Ground-state bootstrap of coupled anharmonic modes

On the whole of ℝ², with ħ = 1, H = 0.5p_x² + p_y² + V and
  V = −2x² + 0.25x⁴ + y⁴ + xy + y + 0.5y³.
Bound the ground energy E₀ on both sides.

Bounds, including derived ones, are rounded outwards (lower ones down, upper ones up). Widths, growth factors and percentages come from the printed numbers, and keep two significant digits.

The partial derivatives of V are
  V_x = x³ − 4x + y
  V_y = 4y³ + 1.5y² + x + 1
Stationarity, ⟨[H, O]⟩ = 0, gives
  O = xp_x: ⟨p_x²⟩ = ⟨x⁴⟩ − 4⟨x²⟩ + ⟨xy⟩
  O = yp_y: ⟨p_y²⟩ = 2⟨y⁴⟩ + 0.75⟨y³⟩ + 0.5⟨xy⟩ + 0.5⟨y⟩
  O = p_x: ⟨x³⟩ − 4⟨x⟩ + ⟨y⟩ = 0
  O = p_y: 4⟨y³⟩ + 1.5⟨y²⟩ + ⟨x⟩ + 1 = 0
So E₀ = ⟨ε⟩, with ε = 0.75x⁴ + 3y⁴ + 1.25y³ − 4x² + 2xy + 1.5y.

Every state has ⟨O†O⟩ ≥ 0, and the ground state also has ⟨O†[H, O]⟩ ≥ 0, as O cannot lower its energy. For O = ∂_x + W, with a polynomial W, these are ⟨P⟩ ≥ 0 and ⟨N⟩ ≥ 0, where
  P = xV_x + W² − W_x, N = ½V_xx − 2WV_x + 0.5W_x² + W_y², and likewise in the other variables, with their own ⟨p²⟩ from above as the first term of P.

From below:
  O = ∂_x − 1.6 + 0.22x + 0.74y + 0.26x² + 0.01xy + 0.78y²: P₁ = 1.0676x⁴ + 0.0052x³y + 0.4057x²y² + 0.0156xy³ + 0.6084y⁴ + 0.1144x³ + 0.3892x²y + 0.358xy² + 1.1544y³ − 4.7836x² + 1.2936xy − 1.9484y² − 1.224x − 2.378y + 2.34
  O = ∂_y + 0.71 + 0.38x + 1.1y − 0.04x² + 0.01xy − 0.3y²: P₂ = 0.0016x⁴ − 0.0008x³y + 0.0241x²y² − 0.006xy³ + 2.09y⁴ − 0.0304x³ − 0.0804x²y − 0.206xy² + 0.09y³ + 0.0876x² + 1.3502xy + 0.784y² + 0.5296x + 2.662y − 0.5959
  ε − 0.5P₁ − P₂ = 0.2146x⁴ − 0.0018x³y − 0.22695x²y² − 0.0018xy³ + 0.6058y⁴ − 0.0268x³ − 0.1142x²y + 0.027xy² + 0.5828y³ − 1.6958x² + 0.003xy + 0.1902y² + 0.0824x + 0.027y − 0.5741
This equals −4.37 + vᵀGv, where the positive pivots of G's Gaussian elimination show that it is a sum of squares:
  v = (y², xy, x², y, x, 1), G = [0.6058, −0.0009, −0.116, 0.2914, 0.0159, 0.014; −0.0009, 0.00505, −0.0009, −0.0024, 0.00017, −0.0008; −0.116, −0.0009, 0.2146, −0.05727, −0.0134, −0.851; 0.2914, −0.0024, −0.05727, 0.1622, 0.0023, 0.0135; 0.0159, 0.00017, −0.0134, 0.0023, 0.0062, 0.0412; 0.014, −0.0008, −0.851, 0.0135, 0.0412, 3.7959], pivots ≈ 0.61, 0.0050, 0.19, 0.021, 0.0039, 0.042
Hence E₀ ≥ −4.37.

From above:
  O = ∂_x + 0.6x: N₃ = −1.2x⁴ + 6.3x² − 1.2xy − 1.82
  O = ∂_y + 2.1y: N₄ = −16.8y⁴ − 6.3y³ − 4.2xy + 6y² − 2.7y + 4.41
  −ε − 0.63N₃ − 0.27N₄ + 0.01V_x + 0.15V_y = 0.006x⁴ + 1.536y⁴ + 0.01x³ + 1.051y³ + 0.031x² − 0.11xy − 1.395y² + 0.11x − 0.761y + 0.1059
This equals −0.6 + vᵀGv:
  v = (y², x², y, x, 1), G = [1.536, 0, 0.5255, 0, −0.84; 0, 0.006, 0, 0.005, −0.006; 0.5255, 0, 0.285, −0.055, −0.3805; 0, 0.005, −0.055, 0.043, 0.055; −0.84, −0.006, −0.3805, 0.055, 0.7059], pivots ≈ 1.5, 0.0060, 0.11, 0.010, 0.15
Hence E₀ ≤ 0.6.

Give weight 1 to x and y and weight 2 to each momentum. Both conditions, for all O up to a total weight, and stationarity, for products of two such O, form a semidefinite program in the moments. Its least and greatest ⟨H⟩ bound E₀, and its duals are checked exactly. The width between the bounds is relative to the zero-point energy, E₀ − min V ≈ 3.54.

constraints | free moments | lower | upper | width | seconds
⟨V⟩ with position moments only | 14 | −6.5793 | none | — | 0.01
weight 2, without ⟨O†[H, O]⟩ ≥ 0 | 11 | −4.23 | none | — | 0.02
weight 2 (8 operators) | 17 | −4.23 | 0.16 | 1.2 | 0.04
weight 3 (16 operators) | 35 | −3.084 | −0.50 | 0.73 | 0.1
weight 4 (30 operators) | 52 | −3.04256 | −1.46 | 0.45 | 0.6
weight 5 (50 operators) | 85 | −3.0419835 | −1.63 | 0.40 | 3
weight 6 (80 operators) | 115 | −3.04197857 | −3.031 | 0.0031 | 20
weight 7 (120 operators) | 167 | −3.04197853 | −3.04197762 | 2.6×10⁻⁷ | 100

Trial states give E₀ ≤ −3.0338 (Hartree product) and E₀ ≤ −3.04197850 (60 oscillator states a variable). The bootstrap's upper bound passes the first at weight 7.

With constraints left out at weight 5, each bound's distance from the opposite end of the best interval, [−3.04197853, −3.04197850], grows by the factor in brackets:

restriction | lower | upper
momenta appear in no product | −3.066 (×4800) | −0.30 (×1.9)
no product of two momenta | −3.042074 (×19) | −1.56 (×1.0)
no O above weight 2 mixes variables | −3.042031 (×11) | −1.62 (×1.0)
⟨O†O⟩ only without momenta | −3.04219 (×42) | −1.62 (×1.0)
⟨O†O⟩ only to weight 4 | −3.04214 (×32) | −1.63 (×1.0)

The same constraints bound other means. The further columns are uncertified.

mean of | certified at weight 5 | a loose optimum at weight 2, without ⟨O†[H, O]⟩ ≥ 0 | Hartree product state
x | [−1.9, 2.0] | 0.026 | 1.96
y | [−0.78, 0.10] | −0.23 | −0.78
x² | [3.64, 4.04] | 4.33 | 4.04
y² | [0.36, 0.89] | 0.86 | 0.88
xy | [−1.6, −0.2] | −1.31 | −1.53
x⁴ | [16.0, 19.1] | 18.74 | 19.08
p_x² | [1.24, 1.39] | 0.11 | 1.39

The covariance of x and y is in [−3.1, 1.4], which leaves its sign open. A Gaussian with variances 0.18 and 0.25, centred at (2, −0.78), gives E₀ ≤ −2.9607, above the best upper bound by 2.3% of the zero-point energy. The harmonic approximation min V + ½Σω, with min V ≈ −6.579 and ω ≈ 3.05, 4.58, gives −2.764, which is provably too high.